Bounds on the pair-binding energy of an 11-site piece of the triangular lattice in the attractive Hubbard model

The sites, with one orbital each, lie on a triangular grid:

   1
 2   3   4
   5   6   7   8
             9  10  11

The 17 nearest-neighbour bonds are 1–2–3–4, 5–6–…–11, 1–3, 2–5, 3–5, 3–6, 4–6, 4–7, 7–9 and 8–10. The Hamiltonian is H = −t Σ hᵢⱼ + U Σ nᵢ↑nᵢ↓, where hᵢⱼ = Σσ (c†ᵢσ cⱼσ + h.c.) hops along a bond. Here t = 1 and U = −3, so energies are in units of t.

E(N) is the lowest energy of this finite lattice model with N electrons and any spin. We bound Δ = E(10) + E(8) − 2E(9).

Bounds are rounded outwards (lower ones down, upper ones up). Differences and percentages come from the printed numbers.

The one-electron levels are −3.4822, −2.6297, −1.4278, −0.5110, −0.1388, 0.7442, 1 (twice), 1.5033, 1.8028 and 2.1392, so nine free electrons leave an open shell, with one in the orbital at −0.1388. Site by site, the frontier orbital is (0.50, −0.08, 0.15, 0.41, −0.65, −0.16, 0.07, −0.12, −0.12, 0.03, 0.25) at −0.1388.

energy | N = 8 | N = 9 | N = 10 | second difference
free electrons | −16.1014 | −16.2402 | −16.3790 | 0.0000
least interaction energy | −12 | −12 | −15 | −3
best determinant found (upper bounds) | −21.109 | −22.098 | −24.125 | −1.038
Lanczos vector (upper bounds) | −22.075 | −23.064 | −25.097 | −1.044

The Lanczos vectors have spins 0, 1/2 and 0. To prove Δ < 0, a lower bound on E(9) must exceed the mean of its neighbours' upper bounds, −23.586. For each N we minimize ⟨H⟩ over moments for which ⟨A†B⟩ is a positive semidefinite matrix and ⟨A†(Σnᵢ − N)⟩ = 0, averaging over the symmetry (8↔9), and verify the dual solution in interval arithmetic. For N = 9 every multiplet has a member with total Sᶻ = ½, so that is fixed too. Rung 0 draws A and B from 1, cᵢσ, nᵢ, nᵢ↑nᵢ↓, cᵢ↑cᵢ↓ and the spins Sᵢ, and each later rung adds a family, all together with adjoints, spin-rotated images and i ↔ j.

rung | added | most moments | seconds | E(8) ≥ | E(9) ≥ | E(10) ≥ | Δ ≥ | Δ ≤
0 | – | 625 | 0.4 | −28.102 | −28.241 | −31.379 | −13.353 | 9.310
1 | nᵢ↓cᵢ↑ on the 11 sites | 899 | 0.7 | −22.761 | −24.006 | −25.833 | −2.466 | 0.840
2 | c†ⱼ↓cᵢ↑cᵢ↓ on the 17 bonds | 2525 | 10 | −22.646 | −23.760 | −25.695 | −2.213 | 0.348

No rung decides the sign of Δ, which the trial states put at −1.044. The last brackets on the three energies are 0.571, 0.696 and 0.598 wide, which makes that on Δ 2.561 wide, or 245% of the trial states' |Δ|.

Rung 2 gives these bounds when it is told less about the sector. With only the mean number fixed, it admits an equal mixture of 8 and 10 electrons, so no list of operators could prove Δ < 0.

rung 2 with | E(8) ≥ | E(9) ≥ | E(10) ≥ | Δ ≥ | Δ ≤
no condition on Sᶻ | −22.646 | −24.260 | −25.695 | −2.213 | 1.348
only ⟨Σnᵢ⟩ = N | −22.647 | −24.262 | −25.697 | −2.216 | 1.352

These are some of the last rung's uncertified moments, with the symmetry-averaged trial states' in brackets.

moment | N = 8 | N = 9 | N = 10
⟨n₁⟩ | 0.744 (0.541) | 0.958 (1.137) | 1.151 (1.329)
⟨n₂⟩ | 0.740 (0.822) | 0.747 (0.677) | 0.762 (0.636)
⟨n₃⟩ | 0.638 (0.617) | 0.651 (0.572) | 0.653 (0.565)
⟨n₄⟩ | 0.690 (0.638) | 0.804 (0.718) | 0.941 (0.999)
⟨n₅⟩ | 0.642 (0.329) | 0.884 (0.859) | 1.122 (1.410)
⟨n₆⟩ | 0.725 (0.766) | 0.755 (0.772) | 0.770 (0.680)
⟨n₇⟩ | 0.792 (0.695) | 0.865 (0.778) | 0.860 (0.697)
Σ⟨nᵢ↑nᵢ↓⟩ | 2.638 (2.424) | 2.990 (2.700) | 3.648 (3.393)

Around other electron numbers, rung 2 gives:

N | E(N) ≥ | E(N) ≤ | Δ ≥ | trial Δ | Δ ≤
5 | −16.290 | −15.992 | – | – | –
6 | −18.973 | −18.619 | 0.522 | 1.365 | 2.073
7 | −20.426 | −19.881 | −1.857 | −0.932 | 0.158
8 | −22.646 | −22.075 | −0.036 | 1.205 | 2.347
9 | −23.760 | −23.064 | −2.213 | −1.044 | 0.348
10 | −25.695 | −25.097 | 0.034 | 1.526 | 2.722
11 | −26.400 | −25.604 | −2.380 | −0.941 | 0.651
12 | −27.893 | −27.052 | −0.702 | 1.181 | 2.863
13 | −28.406 | −27.319 | – | – | –